Bounds on ground-state correlations in the extended Hubbard model on the sawtooth chain at n = 7/4

Spin-½ electrons move on an infinite one-dimensional lattice with sites A and B in each cell. Each cell's bonds, with the far end's cell offset in brackets, are of two types:
  α (base): A–A(1), with t = 1, V = 1.5
  β (teeth): A–B, B–A(1), with t = 0.7, V = 1.05
Coordination numbers are 4 for A, and 2 for B.

  H = Σ_bonds [−t T_ij + V n_i n_j] + Σ_sites U d_i,

with T_ij = Σ_σ (c†_iσ c_jσ + h.c.), n_i = n_i↑ + n_i↓ and d_i = n_i↑ n_i↓. Here U = 12. There are n = 7/4 electrons per site, or 7/2 per cell, and e is the ground-state energy per site. What can be proved about ⟨d(B0)⟩ and ⟨S(A0)·S(B0)⟩, with S_i the spin at i, and about other local means, in any ground state averaged over the translations and point symmetries of H? Sites are named by position, so B1 is site B of cell 1.

Bounds and proved ranges are rounded outwards (lower ends down, upper ends up), and a tiny safety margin can shift even round values. Percentages and ratios come from the printed numbers.

Averaging also over spin rotations changes none of the means bounded here. The state's expectation values (moments) have the given density, and obey four more kinds of constraint. Minimizing and maximizing a mean over all symmetric moments that do so is a semidefinite program, whose dual certifies the range.

Positivity: ⟨O†O⟩ ≥ 0 for every O on one bond, and for all linear combinations of the following. Operators are taken from windows: those of radius 0 to 3, counted in bonds, around the site B0 hold 1, 3, 7 and 11 sites. The largest supplies c_i; b_i. That of radius 1 supplies S_i; {n_i, n_i²}; c_i c_i; c†_i c_j; c_i c_j; ñ_i c_j; S_i c_j; c†_i c_j c_j; S_i S_j; c†_i c_j c_k; S_i b_j; ñ_i ñ_j c_k. Here a pair i, j is a bond; a triple i, j, k is any three connected sites; ñ_i = n_i − 1; b_iσ = (2n_i,−σ − 1)c_iσ. Adjoints and all spin components are included. Positivity is also imposed for all O on the sites A0 B0 A1, A0 A1 A2, A0 A1 B1 and B0 A1 B1. These involve 472 moments and give e ≥ 13.3481.

Energy: a ground state lies below every trial state. Uncorrelated sites, filled at random so as to minimize just the on-site terms, have energy 14.5125. A Hartree–Fock state in a doubled cell (local spins up to 0.35, a net spin of 0.12 per site, densities that differ by up to 0.40 on equivalent sites) gives e ≤ 13.4245. Matrix-product states of bond dimension 16, 40 and 100 give e ≤ 13.4001, 13.3992 and 13.3990. So the moments' energy is held below 13.3990.

Stationarity: ⟨[H, O]⟩ = 0 for every number-conserving O. A search among O of low degree gave seven independent equations with no new moments, raising the bound to 13.3492. An example follows. We write X_ij = Σ_σ (c†_iσ c_jσ + h.c.) n_i,−σ.
O = Σ_σ c†_iσ c_jσ − h.c., with i = B1, j = A1, gives after merging equivalent terms
  −1.4⟨n(A1)⟩ + 1.4⟨n(B1)⟩ + ⟨T(A1,B1)⟩ − 10.95⟨X(A1,B1)⟩ + 10.95⟨X(B1,A1)⟩ − 0.7⟨T(A1,A2)⟩ + ⟨T(A0,B1)⟩ + 0.7⟨T(B0,B1)⟩ − 0.45⟨n(A1) T(B1,A2)⟩ − 1.5⟨n(A0) T(A1,B1)⟩ − 1.05⟨n(B0) T(A1,B1)⟩ = 0.
From the best trial state's unrounded means these terms are about −2.10, 2.80, 0.03, −0.34, 0.31, −0.48, −0.04, 0.0005, −0.02, −0.10 and −0.06, which cancel to two decimals. Without stationarity, the moments found at the lowest and highest ⟨d(B0)⟩ make it −0.57 and 0.18.

Stability: the state is a ground state of H − μN for some chemical potential μ, so ⟨O†[H − μN, O]⟩ ≥ 0. This is imposed for linear combinations of one-site operators from the window of radius 1. Since μ is unknown, they have to conserve N. For Hermitian O it is the sum rule ⟨[O, [H, O]]⟩ ≥ 0:
  O = d(B0) gives 1.4⟨X(B0,A0)⟩ ≥ 0;
  O = n(B0) gives 1.4⟨T(A0,B0)⟩ ≥ 0.

The table has the proved ranges as constraints are added, and then as some are weakened again.
constraints | ⟨d(B0)⟩ | ⟨S(A0)·S(B0)⟩ | seconds
single bonds and energy | 0.8590 to 1.0000 | −0.0456 to 0.0146 | 0.1
positivity and energy | 0.9624 to 1.0000 | −0.0087 to 0.0033 | 2
+ stationarity | 0.9786 to 0.9989 | −0.0069 to 0.0031 | 2
+ stability | 0.9786 to 0.9989 | −0.0069 to 0.0031 | 2
all four, with the mean-field ceiling 13.4245 | 0.9690 to 0.9989 | −0.0102 to 0.0046 | 2
no energy ceiling | 0.5113 to 0.9989 | −0.1214 to 0.0626 | 2
no energy ceiling and no stability | 0.5010 to 0.9989 | −0.1214 to 0.0626 | 2
For ⟨d(B0)⟩, stationarity narrows the range by 46%. With no ceiling it is 24 times as wide. For ⟨S(A0)·S(B0)⟩, stationarity narrows the range by 17%. With no ceiling it is 18 times as wide.

With all constraints, and P_ij = c†_i↑ c†_i↓ c_j↓ c_j↑ + h.c., the proved ranges are these, beside uncertified values.
mean | bonds apart | proved range | best trial state | mean field
⟨n(A0)⟩ | 0 | 1.501 to 1.522 | 1.503 | 1.505
⟨n(B0)⟩ | 0 | 1.978 to 1.999 | 1.997 | 1.995
⟨d(B0)⟩ | 0 | 0.9786 to 0.9989 | 0.9972 | 0.9954
⟨d(A0)⟩ | 0 | 0.502 to 0.524 | 0.506 | 0.505
⟨T(A0,A1)⟩ | 1 | 0.516 to 0.803 | 0.689 | 0.597
⟨T(A0,B0)⟩ | 1 | 0.000 to 0.055 | 0.029 | 0.042
⟨S(A0)·S(B0)⟩ | 1 | −0.0069 to 0.0031 | −0.0002 | 0.0003
⟨S(A0)·S(A1)⟩ | 1 | −0.114 to 0.036 | −0.057 | 0.029
⟨n(A0) n(A1)⟩ | 1 | 2.053 to 2.182 | 2.127 | 2.135
⟨n(A0) n(B0)⟩ | 1 | 2.999 to 3.014 | 3.001 | 3.001
⟨P(A0,B0)⟩ | 1 | −0.0037 to 0.0031 | −0.0001 | 0.0000
⟨P(A0,A1)⟩ | 1 | −0.011 to 0.020 | 0.004 | 0.000

The sign of the spin correlation is left open for ⟨S(A0)·S(B0)⟩ and ⟨S(A0)·S(A1)⟩. The ranges prove, for instance, ⟨n(B0)⟩ > ⟨n(A0)⟩, ⟨d(B0)⟩ > ⟨d(A0)⟩ and ⟨n(A0) n(B0)⟩ > ⟨n(A0) n(A1)⟩. They exclude none of the mean-field values. The energy itself is known to 4.5% of the 1.1135 gained over the uncorrelated sites: 13.3492 ≤ e ≤ 13.3990.